Delsarte–Yudin and Cohn–Woo three-point bounds for 58 particles on the sphere S⁷ with the Riesz repulsion 1/r²

N = 58 classical particles lie on the unit sphere in ℝ⁸, and r is the chord between two. The energy E sums 1/r² over all 1653 pairs, and E₀ is its minimum.

Bounds are rounded outwards (lower ones down, upper ones up) after allowing for numerical error, which can move even a round value. The percentages that pairs and triples leave or close come from the printed bounds, and shares of the slack are rounded so that they add up.

With t = x·y = 1 − r²/2, a pair has f(t) = 1/(2 − 2t). The zonal polynomials of S⁷ are P₁ = t, P₂ = (8t² − 1)/7, P₃ = (10t³ − 3t)/7, P₄ = (40t⁴ − 20t² + 1)/21, P₅ = (56t⁵ − 40t³ + 5t)/21, … By the addition theorem, each structure factor S_k = 1 + (1/29) Σ_pairs P_k(t) is a sum of squares. For h = Σ c_k P_k,
E = 1682 c₀ − 29 h(1) + Σ_pairs (f − h) + 29 Σ_(k≥1) c_k S_k,
so E₀ ≥ 1682 c₀ − 29 h(1) if h ≤ f and c₁, c₂, … ≥ 0.

Where should h touch f? The uniform moments are ⟨t^j⟩ = 0, 1/8, 0, 3/80, 0, … If S₁ to S_m vanished, a particle's 57 partners would have Σ t^j = 58⟨t^j⟩ − 1 = −1, 25/4, −1, 47/40, −1, … up to j = m. Rule m, the Gauss or Radau quadrature for these sums, puts w partners at each root t of a polynomial. As f's derivatives are nonnegative, its Hermite interpolant there is an h ≤ f. Each has c_k ≥ 0, and proves E₀ ≥ 29 Σ w f. The last column is the rule's own 1 + Σ w P_(m+1)(t), which no real configuration can make negative. All entries are calculated from the unrounded t and w.
m | polynomial | t (w) | f(t) | lower bound | S_(m+1)
1 | 57t + 1 | −0.018 (57) | 0.4914 | 812.2 | −7.1
2 | (t + 1)(32t − 3) | −1 (5.8), 3/32 (51.2) | 0.2500, 0.5517 | 861.2 | −6.8
3 | 28t² + 4t − 3 | −0.406 (23.92), 0.264 (33.08) | 0.3555, 0.6790 | 897.99 | −0.69
4 | (t + 1)(30t² + 2t − 3) | −1 (0.58), −0.351 (25.91), 0.285 (30.51) | 0.2500, 0.3700, 0.6990 | 900.62 | 0.90
At m = 5, 10t³ + 20t² + t − 2 has a root outside (−1, 1). Rule 4 has S₆ = 2.9, S₇ = 0.074, S₈ = 0.90, S₉ = 0.59, S₁₀ = 1.8, and nothing negative up to k = 18, so by duality those degrees add nothing.

For an explicit h of degree 4, round the nodes to −1, −0.4, −0.4, 0.3, 0.3 (doubled where h is tangent). Calculated unrounded and shown to 5 decimals, f's divided differences are
order 0: 0.25, 0.35714, 0.35714, 0.71429, 0.71429
order 1: 0.17857, 0.2551, 0.5102, 1.02041
order 2: 0.12755, 0.36443, 0.72886
order 3: 0.18222, 0.52062
order 4: 0.26031
h = 0.25 + 0.17857(t + 1) + 0.12755(t + 1)(t + 0.4) + 0.18222(t + 1)(t + 0.4)² + 0.26031(t + 1)(t + 0.4)²(t − 0.3)
= 0.49625 + 0.49875t + 0.56487t² + 0.57268t³ + 0.26031t⁴
= 0.57662 + 0.67055 P₁ + 0.60815 P₂ + 0.40087 P₃ + 0.13666 P₄.
Here f − h = (t + 1)(t + 0.4)²(t − 0.3)² f⁽⁵⁾(ξ)/120 ≥ 0, h(1) = 2.3929 and E₀ ≥ 900.4.

Could real particles follow rule 4? Call its shells A, B, C. The polynomials ℓ_a = Σ ℓ_ak P_k that are 1 on shell a and 0 on the others are 0.03 + 0.08 P₁ + 1.05 P₂, 0.387 − 1.734 P₁ − 2.121 P₂, 0.583 + 1.654 P₁ + 1.071 P₂. Sums of their products would be uniform averages, so a pair in shell c, at t, would carry 58 Σ ℓ_ak ℓ_bk P_k(t)/n_k − ℓ_a(1)δ_bc − ℓ_b(1)δ_ac triangles with the other sides a and b, where n_k = 1, 8, 35 counts harmonics. The table uses the unrounded t and ℓ, and takes each triangle on one of its sides.
ab on c | Gram determinant | count
AA on A | −4 | −0.487
AB on A | −1.826 | 1.457
AC on A | −0.512 | −1.389
BB on A | −0.494 | −5.659
BC on A | −0.004 | 30.115
CC on A | −0.324 | 1.781
BB on B | 0.543 | 7.95
BC on B | 0.742 | 17.09
CC on B | 0.658 | 12.743
CC on C | 0.803 | 18.649
The count is negative for AA on A, AC on A and BB on A. The count is positive, although a negative determinant forbids the triangle, for AB on A, BC on A and CC on A.

For three distinct particles x, y, z let u = x·y, v = x·z, p = y·z − uv and q = (1 − u²)(1 − v²). The zonal polynomials of the azimuths about x become Q₀ = 1, Q₁ = p, Q₂ = (7p² − q)/6, Q₃ = (3p³ − pq)/2, Q₄ = (33p⁴ − 18p²q + q²)/16, Q₅ = (143p⁵ − 110p³q + 15pq²)/48, … Averaged over triples, M_k[i, j] = 56⟨u^i v^j Q_k⟩ + ⟨u^(i+j) (1 − u²)^k⟩ is positive semidefinite, by the same addition theorem, and the Gram determinant requires q ≥ p². A semidefinite program adds this up to total degree D, and interval arithmetic verifies its bound.
D | moments | nearest shells t (w) with w > 0.06, uncertified | lower bound | seconds
8 | 40 | −1 (0.5), −0.82 (0.2), −0.35 (25.8), 0.28 (30.4) | 900.83 | 0.4
10 | 66 | −1 (0.3), −0.85 (0.6), −0.36 (22.5), −0.21 (3.8), 0.29 (29.8) | 901.09 | 1.4
12 | 101 | …, −0.86 (0.2), −0.57 (3.3), −0.31 (23.2), 0.09 (1.3), 0.29 (28.6) | 901.25 | 2.9
14 | 146 | …, −0.59 (2.3), −0.33 (22.3), −0.12 (2.2), 0.15 (2.8), 0.3 (27) | 901.358 | 11
16 | 203 | …, −0.41 (4.3), −0.3 (19.7), 0.07 (0.9), 0.24 (9.1), 0.31 (20.2) | 901.378 | 20

The best of 1000 numerical descents has, numerically, 11 kinds of site, with t from −0.999 to 0.412. Its verified energy gives 901.378 ≤ E₀ ≤ 902.298. Random positions average 991.80, so the correlation energy (the amount that the upper bound saves) is 89.50. Pairs alone leave 1.9% of the correlation energy. Triples close 12.5% of that at D = 8, 28.0% at D = 10, 37.5% at D = 12, 44.0% at D = 14 and 45.2% at D = 16, leaving 1.0%.

At D = 10 the gain over pairs (uncertified) falls to 82% without M₀, 19% without M₁, 44% without M₂ and 33% without M₃. It stays above 95% without any one of q ≥ p², M₄ and M₅. At D = 16, S₁ to S₆ are 0, 0.00043, 0, 0.051, 1.0, 2.4 in the relaxed optimum (where 0 means under 10⁻⁴) and 1.3×10⁻⁸, 0.0012, 0.00075, 0.089, 1.2, 2.0 in the trial. On the trial, the certificate's slack comes from penalized triangles (41%), M₃ (29%), M₂ (14%), M₄ (10%) and smaller terms (6%). No pair's slack can exceed the gap, so interval bounds on it show that a ground state has every r ≥ 0.35.